One biased qubit and one mode with transverse coupling

With Pauli matrices X, Y, Z and an untruncated oscillator a, in units of a's quantum,
H = 0.25X + 0.5Z + a†a + 0.6X(a + a†).
Bound the ground energy E from below, by sums of squares and by constraints on the ground state's moments.

Bounds are rounded outwards (lower ones down, upper ones up). Gaps and percentages come from the printed numbers, unless stated otherwise.

H is real. A Ritz state with up to 8 quanta gives E ≤ −0.79250959, which is S ≈ 0.233 below the uncoupled level at −0.55902. Dropping the square A†A with A = 0.6X + a leaves −0.36 + 0.25X + 0.5Z, so E ≥ −0.9191, a gap of 0.54 S.

Any other squares A†A may be dropped too, if what remains acts on the qubit alone. Letting A combine a, a† and qubit operators of the same symmetry gives −0.8062, closing 89% of that gap. Further terms in A, the best pair first, with the runners-up in brackets:
Za and Za†: −0.7973, 96% closed (in their place, the pair with Xa would reach about −0.8008 and that with iYa −0.8062).
Xa and Xa†: −0.79324, 99% closed (in their place, the pair with iYa would reach about −0.79324).

Pruned and rounded, such a certificate is H = R + Σ Qᵢⱼvᵢ†vⱼ, with Q positive semidefinite and given by its lower triangle:
v = (1, X, iY, a, a†, Za, Za†),
Q = [0.083; 0.125, 0.394; −0.087, −0.262, 0.298; −0.022, 0.255, −0.074, 0.475; 0.022, 0.044, −0.033, 0.008, 0.007; 0.042, −0.034, 0.245, 0.012, 0, 0.494; −0.042, −0.075, 0.056, 0, −0.012, −0.008, 0.024].
Expanding reproduces H's terms with oscillators, here up to adjoints:
Xa: 0.255 + 0.044 + 0.245 + 0.056 = 0.6
a†a: 0.475 + 0.007 + 0.494 + 0.024 = 1
a: −0.022 + 0.022 = 0
iYa: 0.034 − 0.075 + 0.074 − 0.033 = 0
Za: 0.042 − 0.042 = 0
a²: 0.008 − 0.008 = 0
Za†a: 2·0.012 − 2·0.012 = 0
What remains is R = −0.806, so E ≥ −0.806. This short version closes 89% of the first gap.

Allowing every A that is linear in the oscillator is the same as minimizing ⟨H⟩ over moments of degree 2 with all ⟨A†A⟩ ≥ 0, and gives −0.79324. An eigenstate also has ⟨[H, O]⟩ = 0, which that optimum violates. Of the most violated cases, these four gain most, with shares from unrounded bounds:
[H, Za] = −0.6iY − 0.5iYa − Za − 1.2i(Ya² + Ya†a) has the mean 0.0078. Imposed alone, it closes 3.3% of what is left.
[H, Xa] = −0.6 − Xa + iYa has the mean 0.0047. Imposed alone, it closes 2.1% of what is left.
[H, iYa] = −0.6Z + Xa − iYa − 0.5Za − 1.2(Za² + Za†a) has the mean 0.0091. Imposed alone, it closes 1.6% of what is left.
[H, Xa²] = −1.2a − 2Xa² + iYa² has the mean −0.0085. Imposed alone, it closes 1.5% of what is left.
A ground state has ⟨O†[H, O]⟩ ≥ 0 as well, since O cannot lower its energy. One case limits the fourth moment:
O = a²: ⟨1.2Xa†²a + 2a†²a²⟩ ≤ 0.

In the table O runs over the products whose commutator fits the degree, and ⟨Oᵢ†[H, Oⱼ]⟩ is a positive matrix.
constraints | moments | lower bound | gap/S | time
degree 2: squares | 13 | −0.79324 | 0.0031 | 10 ms
and [H, O] | 13 | −0.79297 | 0.0020 | 10 ms
and O†[H, O] | 13 | −0.79297 | 0.0020 | 20 ms
degree 4: squares alone | 32 | −0.79324 | 0.0031 | 30 ms
and O†[H, O] for O = a² | 32 | −0.792520 | 4.5e-5 | 20 ms
and [H, O] | 32 | −0.7925173 | 3.3e-5 | 30 ms
and O†[H, O] | 32 | −0.79250961 | 8.6e-8 | 40 ms
Squares of degree 4 alone gain nothing, as their quartic terms cannot cancel. The solver's residuals are bounded with the ground state's ‖aᵏψ‖ ≤ 0.6ᵏ, which follows from taking those powers for O. Maximizing ⟨H⟩ under the last row's constraints gives E ≤ −0.7925095 with no trial state.

With ⟨H⟩ held below the Ritz bound, the sixth row encloses these moments of the equal mixture of ground states:
moment | first row's optimum (uncertified) | proved
⟨X⟩ | −0.651 | [−0.6550, −0.6548]
⟨Z⟩ | −0.643 | [−0.6426, −0.6425]
⟨Xa⟩ | −0.436 | [−0.4334, −0.4333]
⟨a²⟩ | 0.262 | [0.2599, 0.2601]
⟨a†a⟩ | 0.215 | [0.2124, 0.2126]